Random isotopes in a harmonic two-sublattice square lattice: the zero-point energy

Atoms of mass 1 (A) and 1/2 (B) on the infinite two-sublattice square lattice (A and B sites alternate as on a chessboard) have one displacement x each. An A site (1/2 of all) has 4 neighbours, and a B site has 4 neighbours. A bond costs ½K(x_i − x_j)², with K = 1, and each site has a tether x². Independently, with probability 1/4, each atom has its mass multiplied by 1/2.
Bound the quantum ground-state energy per atom, e, with ħ = 1.

Bounds and ranges, including those in percent, are rounded outwards (lower ends down, upper ends up). Gaps and other percentages come from the printed bounds.

Let ξ = 1 or 2 be the factor on an atom's inverse mass, so that ξ_k = ⟨ξᵏ⟩ = 5/4, 7/4, 11/4, 19/4, 35/4. With D the force-constant matrix in mass-weighted coordinates, e = ½ tr √D per atom. This is 1.456597 to 1.456598 if every ξ = 1, and 2.059939 to 2.059940 if every ξ = 2. It is jointly concave in the ξ's and, as a trace norm, jointly convex in their square roots. By Jensen's inequality, the uniform crystal with ξ = 5/4 gives e ≤ 1.6286, and that with ξ = 1.217 ≤ ⟨√ξ⟩² gives e ≥ 1.6068. The latter is also the energy of two pure domains, up to rounding.

At most μ₀ = 1 mode per atom can have ω > 0. The moments μ_k = tr Dᵏ per atom are sums over closed walks on the atoms. Staying has the weight 6/m on A and 6/m on B, and stepping along a bond −K/m. Using one atom j times brings a factor ξ_j:
μ₁ = 9ξ₁ = 45/4
μ₂ = 90ξ₂ + 8ξ₁² = 170
μ₃ = 972ξ₃ + 216ξ₁ξ₂ = 6291/2
μ₄ = 11016ξ₄ + 2880ξ₁ξ₃ + 1168ξ₂² + 96ξ₁²ξ₂ + 32ξ₁⁴ = 529149/8
μ₅ = 128304ξ₅ + 38880ξ₁ξ₄ + 26640ξ₂ξ₃ + 2160ξ₁²ξ₃ + 2160ξ₁ξ₂² + 1440ξ₁³ξ₂ = 12033495/8

Now 2e sums ω over the modes, and μ_k sums ω²ᵏ. By Hölder's inequality, e ≤ ½√(μ₀μ₁) ≤ 1.6771 and e ≥ ½√(μ₁³/μ₂) ≥ 1.4470. Polynomials that are nonnegative for ω ≥ 0 and have no odd power beyond ω, summed over the modes, do better:
(ω − 3)²(ω − 5)²(ω² + 16ω + 79) = ω⁶ − 83ω⁴ + 3811ω² − 15360ω + 17775 ≥ 0, so 30720e ≤ 17775μ₀ + 3811μ₁ − 83μ₂ + μ₃, or e ≤ 1.6174.
ω(ω − 3)²(ω − 5)²(79ω³ + 1264ω² + 7201ω + 15360) = 79ω⁸ − 5597ω⁶ + 145549ω⁴ − 2066175ω² + 3456000ω ≥ 0, so 6912000e ≥ 2066175μ₁ − 145549μ₂ + 5597μ₃ − 79μ₄, or e ≥ 1.5742.

Such polynomials with n double roots need the moments up to μ_2n, and the best roots are Gauss nodes. The moments are exact, from an expansion in the fluctuations of ξ with the listed number of terms.
n | μ_2n/μ_(2n−1) | terms | e ≥ | e ≤ | gap/upper bound | seconds from n − 1 to n
2 | 21.0 | 306 | 1.575 | 1.615 | 2.5% | 0.002
3 | 23.8 | 1716 | 1.6037 | 1.6083 | 0.29% | 0.004
4 | 24.9 | 8810 | 1.60661 | 1.60784 | 0.077% | 0.01
5 | 25.3 | 42690 | 1.60741 | 1.60776 | 0.022% | 0.06
6 | 25.5 | 203248 | 1.607666 | 1.607732 | 0.0041% | 0.3
7 | 25.6 | 944374 | 1.607711 | 1.607729 | 0.0011% | 2
In all, 1.607711 ≤ e ≤ 1.607729.

The random mixture lies 0.017% to 0.019% above two pure domains, so zero-point motion strictly favours demixing. At other probabilities, with n = 6:
probability | μ₁ | μ₂ | e ≥ | e ≤ | excess over domains
0.1 | 9.9 | 126.68 | 1.517022 | 1.517076 | 0.005% to 0.010%
0.5 | 13.5 | 243 | 1.758598 | 1.758668 | 0.018% to 0.023%
0.75 | 15.75 | 317 | 1.909361 | 1.909405 | 0.013% to 0.016%
0.9 | 17.1 | 361.88 | 1.999727 | 1.999751 | 0.006% to 0.008%